Seven quantum particles joined as a network of 10 bonds: bounds from springs

Seven distinguishable particles of mass 1 move in the two-dimensional continuum at zero total momentum. They are bonded along 16, 17, 23, 25, 26, 27, 34, 36, 37, 45, and H = Σpᵢ²/2mᵢ + Σ_bonds v(r), with ħ = 1. Bound the ground-state energy E for v = −1/√r and v = r⁴.

Bounds are rounded outwards (lower ones down, upper ones up), and the constants in their formulas in the safe direction. Percentages come from the printed numbers.

If the kinetic energy is at least Σap², with each p conjugate to its bond, then E is at least the sum of the lowest levels e(a) of ap² + v. The naive split divides each particle's 1/2m equally among its bonds. Any springs kr²/2 on the bonds give a split that wastes nothing: if their ground state has ⟨r²⟩ = D on a bond, then a = kD²/2 and p = Σₗ⟨rₗ·r⟩pₗ/⟨r²⟩ (optimized Hall–Post). In the tables D, a and e are rounded down in turn, and sums count each bond of a row. For k = 1 the normal modes' z = ω² solve (z − 1)(z − 3)(z² − 8z + 14)² = 0, and are 1, 2.59, 2.59, 3, 5.41, 5.41, so Σω = ΣD ≈ 10.60.
bonds | naive a | D | a
16, 17 | 1/4 + 1/6 = 5/12 | 1.13068 | 0.63921
23 | 1/8 + 1/8 = 1/4 | 0.91580 | 0.41934
25, 34 | 1/8 + 1/4 = 3/8 | 1.12890 | 0.63720
26, 27, 36, 37 | 1/8 + 1/6 = 7/24 | 0.99484 | 0.49485
45 | 1/4 + 1/4 = 1/2 | 1.18748 | 0.70505

For v = −1/√r, scaling gives e(a) ≥ −0.645655/a^(1/3). The best springs obey k ∝ 1/D^(5/4), solved by iteration (0.06 s) and rounded.
bond | naive e | e at k = 1 | tuned k | D | a | e
16 (×2) | −0.8645 | −0.7496 | 0.66 | 1.3537 | 0.6047 | −0.7636
23 | −1.0250 | −0.8627 | 1 | 0.9698 | 0.4702 | −0.8304
25 (×2) | −0.8954 | −0.7504 | 0.64 | 1.3912 | 0.6193 | −0.7575
26 (×4) | −0.9736 | −0.8163 | 0.88 | 1.0766 | 0.5099 | −0.8082
45 | −0.8135 | −0.7255 | 0.56 | 1.5428 | 0.6664 | −0.7392
Summing over bonds gives E ≥ −9.2527 (naive), −7.8534 (k = 1) and −7.8446 (tuned k). Parabolas α + 0.173 kr²/2 that touch v lie above it, so envelope theory gives Σα + Σω ≤ −9.5627 + 9.1915 × √0.173, and E ≤ −5.7396. A Gaussian with variances sD has ⟨H⟩ ≤ 2.2979/s − 9.8175/s^(1/4), so E ≤ −7.5265 at s = 0.916. Write it as exp(−ρ²/4s). Any function of this hyperradius ρ sees at most −0.76597∇² − 17.782/√ρ in 12 dimensions, the operator that reproduces those terms, so E ≤ −7.5875.
Thus −7.8446 ≤ E ≤ −7.5875. Relative to the best upper bound, the three splits fall short by 22%, 3.5% and 3.4%, and the envelope misses by 24%. Tuning the springs closes 3% of the gap left at k = 1.

For v = r⁴, scaling gives e(a) ≥ 2.34482 a^(2/3). The best springs obey k ∝ D, solved by iteration (0.06 s) and rounded.
bond | naive e | e at k = 1 | tuned k | D | a | e
16 (×2) | 1.308 | 1.73995 | 0.97 | 1.15865 | 0.65109 | 1.76144
23 | 0.930 | 1.31367 | 0.82 | 0.98233 | 0.39563 | 1.26367
25 (×2) | 1.219 | 1.73630 | 0.97 | 1.15338 | 0.64518 | 1.75077
26 (×4) | 1.031 | 1.46698 | 0.88 | 1.05550 | 0.49019 | 1.45775
45 | 1.477 | 1.85747 | 1 | 1.19589 | 0.71507 | 1.87503
Summing over bonds gives E ≥ 11.585 (naive), 15.99156 (k = 1) and 15.99412 (tuned k). Parabolas α + 2.84 kr²/2 that touch v lie below it, so envelope theory gives Σα + Σω ≥ −4.302 + 10.202 × √2.84, and E ≥ 12.890. A Gaussian with variances sD has ⟨H⟩ ≤ 2.5506/s + 97.577 s², so E ≤ 16.243 at s = 0.236. Functions of its hyperradius see at most −0.85020∇² + 0.58082 ρ⁴ in 12 dimensions, so E ≤ 16.167.
Thus 15.99412 ≤ E ≤ 16.167. Relative to the best upper bound, the three splits fall short by 28%, 1.1% and 1.1%, and the envelope misses by 20%. Tuning the springs closes 1% of the gap left at k = 1.